Ground-state phase diagram of the lattice gas on the fluorite lattice

The infinite fluorite lattice has sites (0,0,0) of type A and (1,1,−1), (1,1,1) of type B, repeated with periods (2,2,0), (2,0,2) and (0,2,2), with metric R² = x² + y² + z². Each site has an occupation n = 0 or 1, and H = Σ V nᵢnⱼ + Σ W nᵢnⱼnₖ − Σ μ nᵢ, counting each pair once, with couplings labelled by symmetry class. W acts on every image of the triangle (0,0,0), (2,2,0), (1,1,1) (4 per site).

class | R² | example | pairs per site
1 | 3 | (0,0,0) to (1,1,1), A–B | 8/3

Bound the ground-state energy per site, E₀, for all real V₁, W, μ_A and μ_B.

With spatial averages θ = ⟨n⟩, P = ⟨nᵢnⱼ⟩ and T = ⟨nᵢnⱼnₖ⟩, the energy per site is E = −(1/3)μ_A θ_A − (2/3)μ_B θ_B + (8/3)V₁P₁ + 4WT. An inequality that holds in every state of a small cluster can be averaged over all the cluster's symmetry images. That makes it a linear constraint on these moments in any configuration, periodic or not. Below, a, b, c, … are the values on a cluster's sites, in order, and brackets give the classes of their pairs.

On the pair a (0,0,0), b (1,1,1) [types AB; in class 1], L₁ = ⟨a(1−b)⟩ = θ_A − P₁ ≥ 0.
On the sites of L₁, L₂ = ⟨(1−a)(1−b)⟩ = 1 − θ_A − θ_B + P₁ ≥ 0.
On the triangle a (0,0,0), b (2,2,0), c (1,1,1) [types AAB; ac, bc in class 1; abc in T], ⟨ac(1−b) + bc(1−a)⟩ = 2P₁ − 2T, so L₃ = P₁ − T ≥ 0.
On the sites of L₃, L₄ = ⟨c(1−a)(1−b)⟩ = θ_B − 2P₁ + T ≥ 0.
On the centred tetrahedron a (0,0,0), b (2,2,0), c (1,1,1), d (2,0,2), e (0,2,2) [types AABAA], add these lines, whose means follow the arrows:
  c → θ_B
  −(ac + bc + cd + ce) → −4P₁
  abc + acd + ace + bcd + bce + cde → 6T
Over 2⁵ states the least sum is 0, so L₅ = θ_B − 4P₁ + 6T ≥ 0.
On the sites of L₅, add:
  3c → 3θ_B
  −2(ac + bc + cd + ce) → −8P₁
  abc + acd + ace + bcd + bce + cde → 6T
Over 2⁵ states the least sum is 0, so L₆ = 3θ_B − 8P₁ + 6T ≥ 0.

These, with the obvious T ≥ 0, enclose a polytope with 7 vertices. As E is linear, its least value at a vertex bounds E₀ from below.

vertex | k with Lₖ = 0 | θ_A | θ_B | P₁ | T | E
I | 1, 2, 3, 4 | 1 | 1 | 1 | 1 | (8V₁ + 12W − μ_A − 2μ_B)/3
II | 2, 3, 4, 5, 6 | 1 | 0 | 0 | 0 | −μ_A/3
III | 1, 2, 3 | 0 | 1 | 0 | 0 | −2μ_B/3
IV | 1, 3, 4, 5, 6 | 0 | 0 | 0 | 0 | 0
V | 1, 2, 5, 6 | 1/2 | 1 | 1/2 | 1/6 | (8V₁ + 4W − μ_A − 4μ_B)/6
VI | 1, 2, 4, 6 | 3/4 | 1 | 3/4 | 1/2 | (24V₁ + 24W − 3μ_A − 8μ_B)/12
VII | 1, 2, 5 | 1/4 | 1 | 1/4 | 0 | (8V₁ − μ_A − 8μ_B)/12

Periodic structures realize these:
I: the full lattice.
II: particles on type A and vacancies on type B.
III: vacancies on type A and particles on type B.
IV: the empty lattice.
V: vacancies only where y ≡ 0 mod 4 (6-site cell, space group P4/mmm).
VI: vacancies only at (0,0,0), with periods (4,0,0), (0,4,0), (0,0,4) (12-site cell, space group Pm-3m).
VII: vacancies only at (0,0,0), (2,2,0), (2,0,2), with periods (4,0,0), (0,4,0), (0,0,4) (12-site cell, space group Pm-3m).

As all 7 are realized, the bound is always exact. A realized vertex is a ground state wherever no adjacent vertex (in brackets) is lower, for example:
V: 4μ_B ≥ 8V₁ + 4W + μ_A (II), μ_A + 4μ_B ≥ 8V₁ + 4W (IV), 8V₁ + 16W ≥ μ_A (VI), μ_A ≥ 8V₁ + 8W (VII).
VI: 8V₁ + 24W ≥ μ_A (I), 8μ_B ≥ 24V₁ + 24W + μ_A (II), 3μ_A + 8μ_B ≥ 24V₁ + 24W (IV), μ_A ≥ 8V₁ + 16W (V).
VII: 8μ_B ≥ 8V₁ + 3μ_A (II), μ_A ≥ 8V₁ (III), μ_A + 8μ_B ≥ 8V₁ (IV), 8V₁ + 8W ≥ μ_A (V).

The last table starts from the box in which each moment has its own range, and admits the Lₖ by cluster size. It counts the region's vertices and those that a structure realizes. The searches whose results were kept took 0.04 s, with candidate clusters and inequalities already listed.

inequalities | vertices | realized | relative volume
none | 16 | 4 | 57.6
up to 2 sites | 10 | 4 | 19.2
up to 3 sites | 5 | 4 | 1.20
up to 5 sites | 7 | 7 | 1.00